3 + 4 unequal charges on the sphere S² with the Coulomb repulsion 1/r

7 classical particles lie on the unit sphere in ℝ³: 3 of kind A with charge q = 1 and 4 of kind B with charge q = 3. A pair at chord distance r has the energy qq′ times 1/r. Enclose the lowest total energy E₀.

Bounds are rounded outwards (lower ones down, upper ones up). Unless stated otherwise, gaps come from the printed bounds, and shares of the gap are rounded so that they add up.

With t = x·y = 1 − r²/2, two unit charges have f(t) = 1/(2 − 2t)^(1/2). The zonal polynomials of S² are P₁ = t, P₂ = (3t² − 1)/2, P₃ = (5t³ − 3t)/2, P₄ = (35t⁴ − 30t² + 3)/8, … By the addition theorem, Σ_ij z_i z_j P_k(t_ij) ≥ 0 for any weights z.

First take z = q. Then any h = Σ c_k P_k ≤ f with c₁, c₂, … ≥ 0 gives E₀ ≥ [225c₀ − 39h(1)]/2, as Σq = 15 and Σq² = 39. That is the Delsarte–Yudin problem for M = 75/13 ≈ 5.769 equal particles. If their low multipoles vanished, a particle's partners would have Σ t^j = M⟨t^j⟩ − 1, with the uniform average ⟨t^j⟩, that is −1, 0.9231, −1, … The best h of degree m touches f at the nodes t of their Gauss or Radau rule, with weights w, and proves 19.5 Σ w f. The table uses the unrounded t and w.
m | t (w) | f(t) | lower bound
1 | −0.210 (4.77) | 0.6429 | 59.79
2 | −1 (0.92), −0.020 (3.85) | 0.5000, 0.7000 | 61.506

A single h touches f at the same t for all pairs, whatever their charges. Instead give pairs of the kinds a and b their own h_ab = c_ab + Σ G_k[a, b] P_k ≤ f. If the matrices G_k are positive semidefinite, each multipole term T_k = ½ Σ_ij q_i q_j G_k[a_i, a_j] P_k(t_ij) is nonnegative, and E is a constant plus Σ_pairs qq′(f − h_ab) + Σ T_k. A certificate of degree 3, checked in interval arithmetic, is
h_AA = 0.82386 + 0.5511 P₁ + 0.3266 P₂ + 0.1419 P₃
h_AB = 0.79404 + 0.4342 P₁ + 0.1798 P₂ + 0.04 P₃
h_BB = 0.75431 + 0.3421 P₁ + 0.099 P₂ + 0.0113 P₃
The G_k pass an exact positivity test, with determinants 1.7×10⁻⁶, 5.4×10⁻⁶, 3.5×10⁻⁶. The constant is qq′c_ab for each pair, less ½q² Σ_k G_k[a, a] for each particle:
E₀ ≥ 3 × 0.82386 + 36 × 0.79404 + 54 × 0.75431 − 1.5 × 1.0196 − 18 × 0.4524 = 62.11716.

Semidefinite programs give the best certificates. The middle columns are the dual optimum's nearest shell with at least 0.05 partners, as t (partners), and are uncertified.
degree | A around A | A around B | B around B | lower bound | seconds
1 | 0.039 (2) | −0.112 (3) | −0.287 (3) | 59.96 | 0.09
2 | 0.374 (2) | 0.141 (2.16) | −0.172 (2.68) | 61.881 | 0.1
3 | 0.565 (0.48) | 0.2 (2.4) | −0.197 (2.53) | 62.1189 | 0.2
4 | 0.54 (0.44) | 0.201 (2.42) | −0.191 (2.49) | 62.1231 | 0.2
7 | 0.51 (0.4) | 0.201 (2.44) | −0.163 (2.3) | 62.1474 | 0.3
14 | 0.51 (0.4) | 0.201 (2.44) | −0.163 (2.3) | 62.1474 | 0.7

The best of 800 numerical descents (point group C2v) has its nearest pairs in these ranges (up to four in a row).
pairs | t (partners) | energy of all such pairs
A around A | 0.55 (1.33), −0.4 (0.67) | 2.70685
A around B | 0.25 to 0.22 (1), 0.12 (1), −0.67 (0.5), −0.99 (0.5) | 25.03906
B around B | −0.1 to −0.15 (2.5), −0.9 (0.5) | 34.45017
So 62.1474 ≤ E₀ ≤ 62.1961. Relative to the correlation energy (the 30.80 saved over random positions), the gap is 2.2% with a single h of degree 2, and with matrices 7.3% at degree 1, 1.0% at 2, 0.25% at 3, 0.24% at 4, 0.16% at 7 and 0.16% at 14.

From unrounded values, the last gap comes from T₅ (26%), f − h on AB pairs (23%), T₁ (15%), f − h on AA pairs (10%) and other terms, each no larger (26% in all). In the degree-14 certificate, the top eigenvectors of G₁, G₂, …, times the charges, weight a B 2.34, 1.63, 0.75, −0.37, −1.73 times as much as an A, against the charge ratio 3.